A stack of five layers of electrons

Fermions with the Coulomb interaction fill parallel planes, each with density 1/(πr_s²) and a neutralizing background in that plane, with no tunnelling. In Hartree units, we bound the ground-state energy per particle, ε, for d = 0.8, 2 and 4.

Layer | Height z | Charge | r_s | Flavours | Principal masses
1 | 0 | −1 | 3 | 2 | 1, 4
2 | d | −1 | 1.5 | 4 | 1
3 | 2d | −1 | 1.5 | 1 | 1
4 | 3d | −1 | 2 | 6 | 1, 5
5 | 4d | −1 | 3 | 2 | 1, 4

Bounds on ε are rounded outwards (lower ones down, upper ones up). Gaps and the trial's gain come from the printed numbers.

A layer with ν flavours has kinetic energy at least t = 1/(ν m r_s²), and its Fermi sea has the exchange energy −8/(3π√ν r_s), with m the masses' geometric mean and exchange reduced by the ellipse. From above, each layer is independently a sea, a polarized sea or a crystal (a polarized determinant of Gaussians on a triangular lattice). Let x be its share of the particles.

Layer | Share x | t | Exchange | Best state | Kinetic | Potential
1 | 4/49 | 0.02778 | −0.194 | polarized | 0.0556 | −0.2747
2 | 16/49 | 0.11111 | −0.283 | sea | 0.1111 | −0.2829
3 | 16/49 | 0.44444 | −0.566 | sea | 0.4444 | −0.5659
4 | 9/49 | 0.01863 | −0.167 | polarized | 0.1118 | −0.4078
5 | 4/49 | 0.02778 | −0.194 | polarized | 0.0556 | −0.2747
So Σxt = 0.1894 and ε ≤ −0.185.

From below (Onsager, Lieb–Narnhofer), smear each charge of layer i, and its background, over a ball of radius Rᵢ, and let zᵢⱼ be the layers' distances. By Newton's theorem that can only lower repulsion. The smeared energy is positive, once the self-energies 3x/(5R) are added. A sheet's potential is −2πn|z|, so unsmearing the backgrounds costs xᵢ⟨|zᵢⱼ + h − h′| − zᵢⱼ⟩/r_s,j² for each ordered pair of layers, h and h′ being heights in their balls. Within a layer that's 18xR/(35r_s²). For hollow shells 3/5 and 18/35 become 1/2 and 2/3.

d = 0.8 | 1 | 2 | 3 | 4 | 5
R | 1.52 | 1.21 | 1.15 | 1.33 | 1.69
R/r_s | 0.51 | 0.81 | 0.77 | 0.67 | 0.56
self-energy | 0.0322 | 0.1619 | 0.1704 | 0.0829 | 0.0290
own background | 0.0071 | 0.0903 | 0.0858 | 0.0314 | 0.0079
The overlap 2–3 (1.21 + 1.15 > 0.8) costs 0.0312, 3–4 (1.15 + 1.33 > 0.8) costs 0.0207, 1–2 (1.52 + 1.21 > 0.8) costs 0.0123, 4–5 (1.33 + 1.69 > 0.8) costs 0.0091 and 3–5 (1.15 + 1.69 > 1.6) costs 0.0015. The remaining overlaps 1–3, 1–4, 1–5, 2–4 and 2–5 together cost 0.0023. So ε ≥ 0.1894 − 0.4764 − 0.2225 − 0.0771, which certifies −0.587.

d = 2 | 1 | 2 | 3 | 4 | 5
R | 2.25 | 1.52 | 1.5 | 1.83 | 2.41
R/r_s | 0.75 | 1.0 | 1.0 | 0.92 | 0.80
self-energy | 0.0218 | 0.1289 | 0.1306 | 0.0602 | 0.0203
own background | 0.0105 | 0.1134 | 0.1120 | 0.0432 | 0.0112
The overlap 4–5 (1.83 + 2.41 > 2) costs 0.0030, 1–2 (2.25 + 1.52 > 2) costs 0.0028, 3–4 (1.5 + 1.83 > 2) costs 0.0025 and 2–3 (1.52 + 1.5 > 2) costs 0.0018. So ε ≥ 0.1894 − 0.3618 − 0.2903 − 0.0101, which certifies −0.473.

d = 4 | 1 | 2 | 3 | 4 | 5
R | 3.18 | 1.62 | 1.62 | 2.15 | 3.14
R/r_s | 1.1 | 1.1 | 1.1 | 1.1 | 1.0
self-energy | 0.0154 | 0.1209 | 0.1209 | 0.0513 | 0.0156
own background | 0.0148 | 0.1209 | 0.1209 | 0.0508 | 0.0146
The overlap 4–5 (2.15 + 3.14 > 4) costs 0.0001. The remaining overlap 1–2 costs less than 0.0001. So ε ≥ 0.1894 − 0.3241 − 0.3220 − 0.0002, which certifies −0.457.

ε ≥ | d = 0.8 | d = 2 | d = 4
equal shells | −0.631 (R = 1) | −0.509 (R = 1.31) | −0.498 (R = 1.45)
unequal shells | −0.623 | −0.499 | −0.483
unequal balls | −0.587 | −0.473 | −0.457
best gap/0.374, the trial's gain over Σxt | 107% | 77% | 73%